Delsarte–Yudin bounds for 23 particles on the sphere S⁶ with the dome-shaped repulsion max(0, 1 − (r/1.4)²)²

N = 23 classical particles lie on the unit sphere in ℝ⁷, and r is the chord between two. The energy E sums max(0, 1 − (r/1.4)²)² over all 253 pairs, and E₀ is its minimum. Particles may coincide.

Bounds are rounded outwards (lower ones down, upper ones up). Gaps and the slack on the trial come from the printed bounds, and shares of the slack are rounded so that they add up.

Write max(0, 1 − (r/1.4)²)² as f(t), with t = x·y = 1 − r²/2. The zonal polynomials of S⁶ are P₁ = t, P₂ = (7t² − 1)/6, P₃ = (3t³ − t)/2, P₄ = (33t⁴ − 18t² + 1)/16, P₅ = (143t⁵ − 110t³ + 15t)/48, … By the addition theorem, each structure factor S_k = 1 + (2/23) Σ_pairs P_k(t) is a sum of squares. For h = Σ c_k P_k,
E = 264.5 c₀ − 11.5 h(1) + Σ_pairs (f − h) + 11.5 Σ_(k≥1) c_k S_k,
so E₀ ≥ 264.5 c₀ − 11.5 h(1) if h ≤ f and c₁, c₂, … ≥ 0. Numerically f = 0.0681 + 0.264 P₁ + 0.424 P₂ + 0.313 P₃ + 0.0148 P₄ − 0.127 P₅ − 0.0145 P₆ + 0.0898 P₇ + … The negative P₅ term rules out h = f.

Linear programs find h, and interval arithmetic proves h ≤ f. The dual optimum (uncertified) gives a particle w partners at each contact point t, and its first negative S_k shows the least degree worth trying next. Up to degree 1 nothing beats h = 0 noticeably.
degree | t (w) with w ≥ 0.01 | f(t) | lower bound | next S_k ≤ −0.002 (k ≤ 14) | seconds
2 | −1 (2.2), 0.061 (19.8) | 0, 0.002 | 0.40 | S₃ = −1.8 | 0.06
3 | −0.558 (6.1), 0.152 (15.9), 1 (0.01) | 0, 0.018, 1 | 3.423 | – | 0.04

The best of 300 descents has, numerically, 11 kinds of site, with t from −0.766 to 0.317. Its S_k start 0.0018, 0.030, 0.051, 1.1, 1.8, 0.90, 0.56. Its verified energy gives 3.423 ≤ E₀ ≤ 4.093. Relative to the upper bound, the gap is 90% at degree 2 and 16% at 3.

A short certificate is exactly
h = 0.0563 + 0.251 P₁ + 0.397 P₂ + 0.295 P₃,
with h ≤ f proved on 12 subintervals. It has h(1) = 0.9993 against f(1) = 1, so E₀ ≥ 3.399. Its slack on the trial is 0.694. From unrounded values, the S_k supply 45.7% of that, including S₂ (19.8%) and S₃ (25.1%). The table shares out the rest, assigning the trial's pairs to the nearest local minimum of f − h.
t | P₁, P₂, P₃ | f | h | pairs | share of slack
−0.558 | −0.558, 0.197, 0.018 | 0 | −0.0003 | 77 | 34.1%
0.152 | 0.152, −0.14, −0.071 | 0.0181 | 0.0181 | 176 | 20.2%
1 | 1, 1, 1 | 1.0000 | 0.9993 | 0 | 0%

The same h gives E₀ ≥ 0.02815N² − 0.49965N for every N.
N | lower | upper
21 | 1.921 | 2.879
22 | 2.632 | 3.477
23 | 3.399 | 4.093
24 | 4.222 | 4.632
25 | 5.102 | 5.549